The saturation field of the spin-½ Heisenberg chain of linked triangles

Each cell n ∈ ℤ has spins aₙ, bₙ and cₙ of length ½ (ħ = 1), and

H = H₀ − h Sᶻ_total, with H₀ = Σₙ [aₙ·bₙ + bₙ·cₙ + aₙ·cₙ − cₙ·aₙ₊₁].

Bracket h_sat, the least h at which the polarized state is a ground state.

Upper bounds are rounded up.

The polarized state has ⟨H₀⟩ = 3 × 1/4 − 1/4 = 0.5 per cell. A magnon (one spin lowered by a step) of momentum k costs an eigenvalue of h + T, where the Hermitian matrix T has

T_aa = −0.5, T_bb = −1, T_cc = −0.5, T_ab = 0.5, T_ac = 0.5 − 0.5 e^(−ik), T_bc = 0.5.

With u = cos k, det(h + T) = (h − 1.5)(h² − 0.5h + 0.5u − 0.5). The largest root in h is the same at every k (a flat band). Below it a magnon lowers the energy, so h_sat ≥ h₁ = 1.5.

For each spin let ν = ½ − Sᶻ and β = S⁺. Then, summing the quadratic form over sites, H = const + β†(h + T)β + V, with

V = Σₙ [ν(aₙ)ν(bₙ) + ν(bₙ)ν(cₙ) + ν(aₙ)ν(cₙ) − ν(cₙ)ν(aₙ₊₁)].

At h = 1.5, with |A|² = A†A, β†(h + T)β = Σₙ [(1/2) |a⁺ₙ + b⁺ₙ + c⁺ₙ|² + (1/2) |c⁺ₙ − a⁺ₙ₊₁|²]. Magnons attract through ν(cₙ)ν(aₙ₊₁), so h₁ might not suffice.

From above, H is the sum of the translates of

K = a₁·b₁ + b₁·c₁ + a₁·c₁ − c₁·a₂ − h[(1/2) (aᶻ₁ + aᶻ₂) + bᶻ₁ + cᶻ₁],

whose polarized state lies below all its states with 1, 2, 3 and 4 magnons beyond h ≈ 2.4713, 1.165, 0.698 and 0.000, so h_sat ≤ 2.472. Adding to K the best terms that cancel between translates gives 1.50001.

So 1.5 ≤ h_sat ≤ 1.50001, which is within 0.00001 of h₁. The upper bound comes from K with the best terms added, by a separate certificate that is not printed.

With coupling g on cₙ·aₙ₊₁, the cluster a₁…c₂ confirms each h₁ as h_sat to 0.00001:

g | h₁ | reached at
each of −0.25, −0.5, −1.5, −2 and −3 | 1.5 | every k